How many s, p, d and f electrons does No⁶³⁺ have?

No⁶³⁺ (yttrium-like nobelium) has 39 electrons and a fixed nucleus, with H = Σᵢ(−½∇ᵢ² − 102/rᵢ) + W (continuum, nonrelativistic, atomic units), where W sums 1/rᵢⱼ over 741 pairs. Let n count the electrons with orbital angular momentum l. Bound ⟨n⟩ in an exact ground state, of energy E.

Bounds are rounded outwards (lower ones down, upper ones up). The gap and percentages come from the printed numbers.

The Hartree–Fock determinant [Kr] 4d³ ⁴F gives E ≤ −29505. So for any number t, a lower bound L on H + tn gives, in the ground state, t⟨n⟩ ≥ L − E ≥ L + 29505. Smearing the 39 electrons to Gaussians of width s lowers their repulsion, and their difference from a screening charge (charges q shaped like exp(−r²/a²)) has a positive Coulomb energy. Dropping that square gives Onsager's inequality W ≥ Σᵢu(rᵢ) − D, with u(r) = maxₛ[Σq erf(r/√(a² + s²))/r − 1/(√(2π)s)] and D = ΣΣqq′/√(π(a² + a′²)). That leaves independent electrons, whose lowest levels we add up. At t = 0, (q, a) = (1.6, 0.014), (5.6, 0.039), (16.8, 0.099), (15, 0.24) gives D ≤ 5047.87 (the unrounded sum of self-energies near 72.9, 321, 1137, 374 and cross terms near 244, 303, 113, 998, 390, 1095). At a few radii, with one term for each Gaussian and the smeared electron's self-energy last, adding the terms as rounded:

r | best s | u(r) | screened charge 102 − ru
0.01 | 0.010 | 94 + 154 + 190 + 70 − 40 = 468 | 97.3
0.02 | 0.013 | 69 + 142 + 187 + 70 − 31 = 437 | 93.3
0.05 | 0.022 | 31.8 + 99.2 + 172.8 + 69.2 − 18.1 = 354.9 | 84.3
0.1 | 0.036 | 16.0 + 55.6 + 137.9 + 66.0 − 11.1 = 264.4 | 75.6
0.2 | 0.068 | 8.0 + 28.0 + 82.4 + 55.7 − 5.9 = 168.2 | 68.4
0.5 | 0.20 | 3.20 + 11.19 + 33.55 + 29.29 − 1.99 = 75.24 | 64.4

Lower bounds on the filled levels of −½∇² − 102/r + u are 1s² −4748.68, 2s² −961.51, 2p⁶ −940.07, 3s² −348.83, 3p⁶ −338.28, 3d¹⁰ −318.44, 4s² −172.20, 4p⁶ −167.22, 4d³ −158.23, so E ≥ −24794.95 − 5047.87 ≥ −29843. That gap, 338 or 1.1% of the upper bound's size, gets divided by t, so t can't be small, while a large t distorts the atom.

The term tn shifts every level of one l by t, so t > 0 bounds the count from below and t < 0 from above. Each time the screening is refitted and the levels are refilled. An l that the determinant leaves empty is only lowered. The table has the best t of a round series, and, if that gives information, a smaller and a larger one.

l | t | L | count
s | 100 | −29215 | ≥ 2.9
s | 200 | −28633 | ≥ 4.3
s | 500 | −27433 | ≥ 4.1
s | −50 | −30243 | ≤ 14.8
s | −100 | −30739 | ≤ 12.4
s | −200 | −32259 | ≤ 13.8
p | 100 | −28589 | ≥ 9.1
p | 200 | −27440 | ≥ 10.3
p | 500 | −25640 | ≥ 7.7
p | −100 | −31818 | ≤ 23.2
p | −200 | −34118 | ≤ 23.1
p | −500 | −43494 | ≤ 28.0
d | 70 | −29110 | ≥ 5.6
d | 150 | −28310 | ≥ 7.9
d | 300 | −28020 | ≥ 4.9
d | −100 | −31799 | ≤ 23.0
d | −200 | −33899 | ≤ 22.0
d | −500 | −42160 | ≤ 25.4
f | −70 | −30404 | ≤ 12.9
f | −150 | −31284 | ≤ 11.9
f | −300 | −33891 | ≤ 14.7

With the s levels lowered by 100, (q, a) = (1.7, 0.014), (6.4, 0.041), (18.7, 0.11), (11.7, 0.29) gives D ≤ 4856.45 and, per electron, the lower bounds 1s² −4853.38, 2s² −1067.72, 2p⁶ −946.23, 3s² −453.89, 3p⁶ −343.45, 3d¹⁰ −324.03, 4s² −275.59, 5s² −204.42, 4p⁶ −170.69, 6s −169.39, so H + tn ≥ −25881.91 − 4856.45 ≥ −30739. Compared with t = 0, the filling has 2 more in 5s and 1 more in 6s, with 3 fewer in 4d. Hence the s count is ≤ (−30739 + 29505)/(−100) ≤ 12.4.

With the p levels lowered by 200, (q, a) = (1.9, 0.015), (6.1, 0.042), (19.3, 0.11), (11.5, 0.33) gives D ≤ 4787.01 and, per electron, the lower bounds 1s² −4756.91, 2p⁶ −1148.79, 2s² −970.13, 3p⁶ −545.34, 4p⁶ −371.72, 3s² −355.74, 3d¹⁰ −325.95, 5p⁵ −302.13, so H + tn ≥ −29330.81 − 4787.01 ≥ −34118. Compared with t = 0, the filling has 5 more in 5p, with 2 fewer in 4s and 3 fewer in 4d. Hence the p count is ≤ (−34118 + 29505)/(−200) ≤ 23.1.

With the d levels lowered by 200, (q, a) = (1.7, 0.014), (6.1, 0.042), (16.4, 0.1), (14.7, 0.24) gives D ≤ 5063.46 and, per electron, the lower bounds 1s² −4747.77, 2s² −960.43, 2p⁶ −939.00, 3d¹⁰ −518.00, 4d¹⁰ −358.29, 3s² −348.66, 3p⁶ −338.07, 5d −295.62, so H + tn ≥ −28834.66 − 5063.46 ≥ −33899. Compared with t = 0, the filling has 7 more in 4d and 1 more in 5d, with 2 fewer in 4s and 6 fewer in 4p. Hence the d count is ≤ (−33899 + 29505)/(−200) ≤ 22.0.

Taking the best rows, and that each count lies between 0 and 39:

l | determinant | certified
s | 2 + 2 + 2 + 2 | 4.3 to 12.4
p | 6 + 6 + 6 | 10.3 to 23.1
d | 10 + 3 | 7.9 to 22.0
f | 0 | 0.0 to 11.9

The lower bounds account for 22.5 of the 39 electrons, or 58%. The table shows a positive mean count for s, p and d, and leaves that open for f.